Charge transfer with four strictly correlated electrons on 8 sites of a triangular lattice

A finite lattice model has four electrons, at most one per site. Along two unit vectors at 60°, the sites are A (2,0), B (3,0), C (1,1), D (2,1), E (0,2), F (1,2), G (2,2), H (1,3):

    A B
   C D
  E F G
     H

The gate-screened pair energy 100(1/r − 1/√(r² + 9)) is rounded to w = 68, 29, 22, 13 at squared distances r² = 1, 3, 4, 7. For 0 ≤ x ≤ 0.9 the mean occupations are ρ = A 0.9 − x, B 0.5, C 0.4, D 0.4, E 0.1 + x, F 1 − x, G 0.6, H 0.1 + x. A plan is a mixture of configurations (lists of occupied sites) with these means, and V(x) is the least mean repulsion of any plan.

The pair energies are
   B  C  D  E  F  G  H
A 68 68 68 22 29 22 13
B    29 68 13 22 29 13
C       68 68 68 29 22
D          29 68 68 29
E             68 22 29
F                68 68
G                   68

Lower bounds. For a potential u on the sites, let c be the least of repulsion minus summed u over the 70 configurations. Averaging over a plan gives V(x) ≥ c + Σ u_i ρ_i(x), a line of slope u_E + u_H − u_A − u_F. Each u below is optimal at the stated x, and a configuration that attains c is in brackets.
1. At x = 0, u = (94, 48, 94, 133, 9, 101, 48, 0) has c = 284 − 337 = −53 (ABCF) and Σuρ = 330.1 − 186x, so V ≥ 277.1 − 186x.
2. At x = 0.9, u = (2, 0, 64, 71, 55, 103, 64, 55) has c = 176 − 176 = 0 (AEGH) and Σuρ = 208.2 + 5x, so V ≥ 208.2 + 5x.
3. Lines 1 and 2 cross at x ≈ 0.36, where u = (16, 7, 23, 69, 0, 85, 55, 30) has c = 238 − 163 = 75 (ABFG) and Σuρ = 175.7 − 71x, so V ≥ 250.7 − 71x.
4. Lines 1 and 3 cross at x ≈ 0.23, where u = (55, 16, 62, 78, 9, 94, 25, 0) has c = 222 − 174 = 48 (ABEF) and Σuρ = 223.4 − 140x, so V ≥ 271.4 − 140x.
5. Lines 2 and 3 cross at x ≈ 0.56, where u = (9, 0, 64, 78, 41, 96, 64, 41) has c = 190 − 169 = 21 (ADEH) and Σuρ = 207.5 − 23x, so V ≥ 228.5 − 23x.
6. Lines 1 and 4 cross at x ≈ 0.12, where u = (80, 41, 87, 119, 9, 94, 41, 0) has c = 284 − 302 = −18 (ABCF) and Σuρ = 294.4 − 165x, so V ≥ 276.4 − 165x.
7. Lines 3 and 5 cross at x ≈ 0.46, where u = (9, 0, 34, 78, 11, 96, 64, 41) has c = 190 − 139 = 51 (ADEH) and Σuρ = 192.5 − 53x, so V ≥ 243.5 − 53x.
8. Lines 2 and 5 cross at x ≈ 0.73, where u = (2, 0, 64, 71, 48, 96, 64, 48) has c = 176 − 162 = 14 (AEGH) and Σuρ = 199.8 − 2x, so V ≥ 213.8 − 2x.

Upper bounds. At both ends, and wherever the highest line changes, a plan attains it:
x = 0: 0.3 ABFG + 0.2 ACFG + 0.1 ABCF + 0.1 ADEF + 0.1 ADFG + 0.1 ADFH + 0.1 BCDF costs 0.3·238 + 0.2·284 + 0.1·284 + 0.1·284 + 0.1·323 + 0.1·275 + 0.1·323 = 277.1.
Lines 1 and 6, x = 0.7/21 = 1/30: 1/3 ABFG + 7/30 ACFG + 2/15 ADFH + 2/15 BCDF + 0.1 ADEF + 1/30 ABCF + 1/30 ADEG costs (1/3)·238 + (7/30)·284 + (2/15)·275 + (2/15)·323 + 0.1·284 + (1/30)·284 + (1/30)·231 = 270.9.
Lines 6 and 4, x = 5/25 = 0.2: 0.3 BCFG + 0.2 ABFG + 0.2 ADEH + 0.1 ACFG + 0.1 ADEF + 0.1 ADFH costs 0.3·245 + 0.2·238 + 0.2·190 + 0.1·284 + 0.1·284 + 0.1·275 = 243.4.
Lines 4 and 3, x = 20.7/69 = 0.3: 0.4 BCFG + 0.3 ADEH + 0.1 ABFG + 0.1 ADFH + 0.1 AEFG costs 0.4·245 + 0.3·190 + 0.1·238 + 0.1·275 + 0.1·231 = 229.4.
Lines 3 and 7, x = 7.2/18 = 0.4: 0.3 BCFG + 0.2 ADEH + 0.2 AEFG + 0.1 ADFH + 0.1 BCGH + 0.1 BDEH costs 0.3·245 + 0.2·190 + 0.2·231 + 0.1·275 + 0.1·190 + 0.1·181 = 222.3.
Lines 7 and 5, x = 15/30 = 0.5: 0.2 ADEH + 0.2 AEFG + 0.2 BCFG + 0.1 BCFH + 0.1 BCGH + 0.1 BDEH + 0.1 DEGH costs 0.2·190 + 0.2·231 + 0.2·245 + 0.1·222 + 0.1·190 + 0.1·181 + 0.1·245 = 217.
Lines 5 and 8, x = 14.7/21 = 0.7: 0.2 AEGH + 0.2 BCFH + 0.2 DEGH + 0.1 BCEG + 0.1 BDEH + 0.1 BEFG + 0.1 CDEH costs 0.2·176 + 0.2·222 + 0.2·245 + 0.1·190 + 0.1·181 + 0.1·222 + 0.1·245 = 212.4.
Lines 8 and 2, x = 5.6/7 = 0.8: 0.3 BDEH + 0.3 CEGH + 0.1 AEGH + 0.1 BCFH + 0.1 BEFG + 0.1 DEGH costs 0.3·181 + 0.3·238 + 0.1·176 + 0.1·222 + 0.1·222 + 0.1·245 = 212.2.
x = 0.9: 0.4 CEGH + 0.3 BDEH + 0.1 BEFH + 0.1 BEGH + 0.1 DEGH costs 0.4·238 + 0.3·181 + 0.1·213 + 0.1·174 + 0.1·245 = 212.7.
Mixing neighbouring plans attains it in between, so V is exact throughout. Its greatest sag below its end-to-end chord is 26.23, and relative to that the largest gap was 58% with 2 lines, 19% with 3, 18% with 4, 7.3% with 5, 4.3% with 6 and 2.0% with 7.

At a kink two potentials are optimal, so their difference stops a combination of counts n from fluctuating:
x | slope | in every optimal plan
1/30 | −186 → −165 | n(EH) − n(AD) = −1
0.2 | −165 → −140 | 25n(EFH) + 9n(G) − 16n(D) = 34, and also n(ABCD) = 2
0.3 | −140 → −71 | 13n(GH) − 10n(AC) = 3
0.4 | −71 → −53 | 9n(AB) + n(DG) = 10
0.5 | −53 → −23 | n(CE) = 1
0.7 | −23 → −2 | n(EH) − n(AD) = 1
0.8 | −2 → 5 | n(EFH) = 2
For any bias b between −140 and −71, V(x) − bx is least at x = 0.3.